Lower bounds from smaller clusters, for an exciton on a neutral donor with hole mass 20 and electron mass 1

Four point charges move in continuous three-dimensional space, with H = Σ pᵢ²/2mᵢ + Σᵢ<ⱼ qᵢqⱼ/rᵢⱼ and ħ = 1. Particles 1 to 4 have charges +1, +1, −1, −1 and masses ∞, 20, 1, 1. E is the bottom of the spectrum, with identical particles symmetric in space. Labels such as 13 name groups of particles. Bound E by splitting H.

Bounds are rounded outwards (lower ones down, upper ones up). Gaps, and percentages of them, come from the printed numbers.

If H is split into pieces, E is at least the sum of their ground energies. An attraction −g/r with kinetic energy νk²/2, where the momentum k is conjugate to the separation, has the ground energy −g²/(2ν). An isolated pair has ν = 1/mᵢ + 1/mⱼ:
attracting pairs | g | ν | energy alone
13, 14 | 1 | 1 | −0.5
23, 24 | 1 | 1.05 | −10/21

Drop the repulsions (12, 34) and divide each particle's kinetic energy equally among its attractions. Rounded down, the pairs get ν₁₃ = ν₁₄ = 0.5; ν₂₃ = ν₂₄ = 0.525, so E ≥ −½[2 × 1/0.5 + 2 × 1/0.525] ≥ −3.9048. Tuning the shares was found to gain under 1%.

Any combination Σcₙpₙ with cⱼ − cᵢ = 1 (and c₁ = 0) is conjugate to the separation of i and j. A semidefinite program picks
k₁₃ = 0.123p₂ + p₃ + 0.055p₄, ν₁₃ = 0.58
k₁₄ = 0.123p₂ + 0.055p₃ + p₄, ν₁₄ = 0.58
k₂₃ = −0.165p₂ + 0.835p₃ − 0.065p₄, ν₂₃ = 0.594
k₂₄ = −0.165p₂ − 0.065p₃ + 0.835p₄, ν₂₄ = 0.594
To three decimals, Σνk² is 0.05p₂² + 0.998p₃² + 0.998p₄² − 0.001p₃·p₄, and twice the kinetic energy is 0.05p₂² + p₃² + p₄². Unrounded, the latter minus the former is positive semidefinite. So E ≥ −½[2 × 1/0.58 + 2 × 1/0.594] ≥ −3.4077.

A triple can also keep part of a repulsion. Each takes a positive part of the kinetic form, which fixes its three ν (rounded here, with their shares of the isolated values; the rest of each is spent in triples that lack that pair). Its energy is at least inf (hφ)/φ for its Hamiltonian h and any φ > 0 (Barta). Here log φ is a polynomial of 255 terms in compactified distances, and Bernstein expansions verify the infimum. With optimized shares:
134: potential −0.46/r₁₃ − 0.46/r₁₄ + 0.5/r₃₄, with ν₁₃ = 0.2985 (30%), ν₁₄ = 0.2985 (30%), ν₃₄ = 0.4865 (24%). Its pair 13 alone would have −0.3544, and the triple is above −0.35857.
234: potential −0.46/r₂₃ − 0.46/r₂₄ + 0.5/r₃₄, with ν₂₃ = 0.3056 (29%), ν₂₄ = 0.3056 (29%), ν₃₄ = 0.2636 (13%). Its pair 23 alone would have −0.3462, and the triple is above −0.35018.
123 (and likewise 124): potential −0.54/r₁₃ − 0.54/r₂₃ + 0.5/r₁₂, with ν₁₃ = 0.5348 (53%), ν₂₃ = 0.5384 (51%), ν₁₂ < 0.0001. Its pair 13 alone would have −0.2726, and the triple is above −0.35015.
So E ≥ −0.35857 − 0.35018 − 2 × 0.35015 ≥ −1.4091.

Alternatively, keep all six forces. At each distance R of its nuclei, a hydrogen molecule's electrons lie above the clamped curve W(R), which includes 1/R and is bounded below separately. Let −ε(s) be the resulting lower bound on the nuclear motion sk²/2 + W, so that ε(0) = 1.1746. Let 3 and 4 play the molecule's electrons, with an inverse mass of at least a = 1, and keep only the relative motion of 1 and 2, whose inverse masses, rounded down, add up to ν = 0.05. Scaling gives s = ν/a ≥ 0.05, and E ≥ −ε/a = −1.1120/1 ≥ −1.1120.

From above, 200 correlated Gaussians give E ≤ −1.0906, in ball arithmetic. Relative to that energy:
pieces | E ≥ | gap | seconds
pairs, equal shares | −3.9048 | 258% | –
pairs, mixed momenta | −3.4077 | 212% | 0.01
triples | −1.4091 | 29% | 47
one hydrogen molecule | −1.1120 | 2.0% | –
Thus −1.1120 ≤ E ≤ −1.0906, from the row for one hydrogen molecule. Triples close 86% of the gap that pairs leave.

The rest is uncertified. The triples' own trial energies add up to −1.3885, so up to about 6.5% of their gap comes from bounding them, and the rest from the splitting. With the repulsions dropped, the best triples would give about −3.27. In the Gaussian state the repulsion is 0.615 (12) and 0.528 (34), or 49% of the pairs' gap of 2.3171. Each triple's mean in that state exceeds its bound. The last column is the loss, relative to |E|, of the best splitting without that triple and its copies.
triple | mean | excess, over all copies | loss without it
134 | −0.24051 | 0.11806 | 18%
234 | −0.22569 | 0.12449 | 18%
123 (×2) | −0.31223 | 0.07584 | 97%

The relaxations' optimal ⟨1/r⟩, beside the Gaussian state's:
pairs | coupling | pairs' optimum | triples' optimum | Gaussians
12 | +1 | dropped | 0.53 | 0.615
13, 14 | −1 | 1.72 | 0.89 | 0.848
23, 24 | −1 | 1.68 | 0.87 | 0.815
34 | +1 | dropped | 0.22 | 0.528